Delsarte–Yudin and Cohn–Woo three-point bounds for 60 particles on the sphere S⁵ with the Riesz repulsion 1/r⁵

N = 60 classical particles lie on the unit sphere in ℝ⁶, and r is the chord between two. The energy E sums 1/r⁵ over all 1770 pairs, and E₀ is its minimum.

Bounds are rounded outwards (lower ones down, upper ones up). The percentages that pairs and triples leave or close come from the printed bounds, and shares of the slack are rounded so that they add up.

With t = x·y = 1 − r²/2, a pair has f(t) = 1/(2 − 2t)^(5/2). The zonal polynomials of S⁵ are P₁ = t, P₂ = (6t² − 1)/5, P₃ = (8t³ − 3t)/5, P₄ = (80t⁴ − 48t² + 3)/35, P₅ = (24t⁵ − 20t³ + 3t)/7, P₆ = (112t⁶ − 120t⁴ + 30t² − 1)/21, … By the addition theorem, each structure factor S_k = 1 + (1/30) Σ_pairs P_k(t) is a sum of squares. For h = Σ c_k P_k,
E = 1800 c₀ − 30 h(1) + Σ_pairs (f − h) + 30 Σ_(k≥1) c_k S_k,
so E₀ ≥ 1800 c₀ − 30 h(1) if h ≤ f and c₁, c₂, … ≥ 0.

Where should h touch f? The uniform moments are ⟨t^j⟩ = 0, 1/6, 0, 1/16, 0, 1/32, … If S₁ to S_m vanished, a particle's 59 partners would have Σ t^j = 60⟨t^j⟩ − 1 = −1, 9, −1, 11/4, −1, 7/8, … up to j = m. Rule m, the Gauss or Radau quadrature for these sums, puts w partners at each root t of a polynomial. As f's derivatives are nonnegative, its Hermite interpolant there is an h ≤ f. Each has c_k ≥ 0, and proves E₀ ≥ 30 Σ w f. The last column is the rule's own 1 + Σ w P_(m+1)(t), which no real configuration can make negative. All entries are calculated from the unrounded t and w.
m | polynomial | t (w) | f(t) | lower bound | S_(m+1)
1 | 59t + 1 | −0.017 (59) | 0.1695 | 300 | −11
2 | (t + 1)(29t − 4) | −1 (8.03), 4/29 (50.97) | 0.03125, 0.2562 | 399 | −11
3 | 53t² + 5t − 8 | −0.439 (27.22), 0.344 (31.78) | 0.07122, 0.5076 | 542.0 | −3.0
4 | (t + 1)(32t² − 3t − 4) | −1 (1.77), −0.310 (31.29), 0.404 (25.94) | 0.03125, 0.09004, 0.6433 | 586.7 | −2.0
5 | 88t³ + 40t² − 23t − 5 | −0.710 (7.49), −0.183 (29.4), 0.438 (22.11) | 0.04623, 0.1162, 0.7469 | 608.3 | 1.3
At m = 6, the rule has a root outside (−1, 1). Rule 5 has S₇ = 3.3, S₈ = 0.62, S₉ = −0.64, S₁₀ = 1.3, S₁₁ = 1.4. Imposing S_k ≥ 0 up to k = 20 gives 610.29.

For an explicit h of degree 5, round the nodes to −0.7, −0.7, −0.2, −0.2, 0.45, 0.45 (doubled where h is tangent). Calculated unrounded and shown to 4 decimals, f's divided differences are
order 0: 0.0469, 0.0469, 0.1121, 0.1121, 0.788, 0.788
order 1: 0.069, 0.1303, 0.2335, 1.0399, 3.5818
order 2: 0.1226, 0.2063, 1.2406, 3.9106
order 3: 0.1674, 0.8994, 4.1076
order 4: 0.6365, 2.7898
order 5: 1.8724
h = 0.0469 + 0.069(t + 0.7) + 0.1226(t + 0.7)² + 0.1674(t + 0.7)²(t + 0.2) + 0.6365(t + 0.7)²(t + 0.2)² + 1.8724(t + 0.7)²(t + 0.2)²(t − 0.45)
= 0.1677 + 0.3543t + 0.6377t² + 1.8374t³ + 3.1642t⁴ + 1.8724t⁵
= 0.4717 + 1.3944 P₁ + 2.1135 P₂ + 2.1236 P₃ + 1.3844 P₄ + 0.5461 P₅.
Here f − h = (t + 0.7)²(t + 0.2)²(t − 0.45)² f⁽⁶⁾(ξ)/720 ≥ 0, h(1) = 8.0337 and E₀ ≥ 608.

Could real particles follow rule 5? Call its shells A, B, C. The polynomials ℓ_a = Σ ℓ_ak P_k that are 1 on shell a and 0 on the others are 0.1431 − 0.4219 P₁ + 1.3766 P₂, 0.441 − 0.8306 P₁ − 2.5459 P₂, 0.4158 + 1.2525 P₁ + 1.1693 P₂. Sums of their products would be uniform averages, so a pair in shell c, at t, would carry 60 Σ ℓ_ak ℓ_bk P_k(t)/n_k − ℓ_a(1)δ_bc − ℓ_b(1)δ_ac triangles with the other sides a and b, where n_k = 1, 6, 20 counts harmonics. The table uses the unrounded t and ℓ, and takes each triangle on one of its sides.
ab on c | Gram determinant | count
AA on A | −1.228 | 0.071
AB on A | −0.226 | −0.022
AC on A | 0.242 | 6.44
BB on A | 0.382 | 14.646
BC on A | 0.384 | 14.774
CC on A | −0.16 | 0.898
BB on B | 0.888 | 13.171
BC on B | 0.771 | 11.495
CC on B | 0.513 | 6.854
CC on C | 0.592 | 11.697
The count is negative for AB on A. The count is positive, although a negative determinant forbids the triangle, for AA on A and CC on A.

For three distinct particles x, y, z let u = x·y, v = x·z, p = y·z − uv and q = (1 − u²)(1 − v²). The zonal polynomials of the azimuths about x become Q₀ = 1, Q₁ = p, Q₂ = (5p² − q)/4, Q₃ = (7p³ − 3pq)/4, Q₄ = (21p⁴ − 14p²q + q²)/8, Q₅ = (33p⁵ − 30p³q + 5pq²)/8, … Averaged over triples, M_k[i, j] = 58⟨u^i v^j Q_k⟩ + ⟨u^(i+j) (1 − u²)^k⟩ is positive semidefinite, by the same addition theorem, and the Gram determinant requires q ≥ p². A semidefinite program adds this up to total degree D, and interval arithmetic verifies its bound.
D | moments | nearest shells t (w) with w > 0.06, uncertified | lower bound | seconds
10 | 66 | −0.75 (5.3), −0.39 (9.3), −0.13 (23), 0.44 (21.5) | no gain | 0.3
12 | 101 | …, −0.4 (8.5), −0.14 (22.5), 0.02 (1.3), 0.44 (21), 0.49 (0.4) | 610.51 | 0.7
14 | 146 | …, −0.59 (3.5), −0.34 (8.5), −0.12 (21.5), 0.26 (1), 0.45 (20.8) | 611.34 | 4.8
16 | 203 | …, −0.4 (7), −0.2 (14.3), −0.06 (10.6), 0.33 (1.7), 0.45 (19.8) | 612.16 | 28

The best of 1000 numerical descents has, numerically, 5 kinds of site (36 + 12 + 6 + 4 + 2), with t from −1 to 0.547. Its verified energy gives 612.16 ≤ E₀ ≤ 620.02. Pairs alone leave 1.6% of the upper bound. Triples close 0% of that at D = 10, 2.3% at D = 12, 10.8% at D = 14 and 19.2% at D = 16, leaving 1.3%.

At D = 16 the gain over pairs (uncertified) falls to 80% without M₀, 32% without M₁, 27% without M₂, 40% without M₃, 76% without M₄ and 78% without M₅. It stays above 95% without q ≥ p². These tests don't cover the other constraints. S₁ to S₉ are 0, 0.0010, 0, 0.0082, 0.00013, 1.6, 2.7, 0.75, 0.020 in the relaxed optimum (where 0 means under 10⁻⁴) and 0, 0.0067, 0, 0.038, 0.0054, 1.9, 1.9, 0.98, 0.26 in the trial. On the trial, the certificate's slack comes from penalized triangles (24%), M₄ (20%), M₅ (19%), M₃ (15%), M₂ (6%), M₀ (6%) and smaller terms (10%). No pair's slack can exceed the gap, so interval bounds on it show that a ground state has every r ≥ 0.47.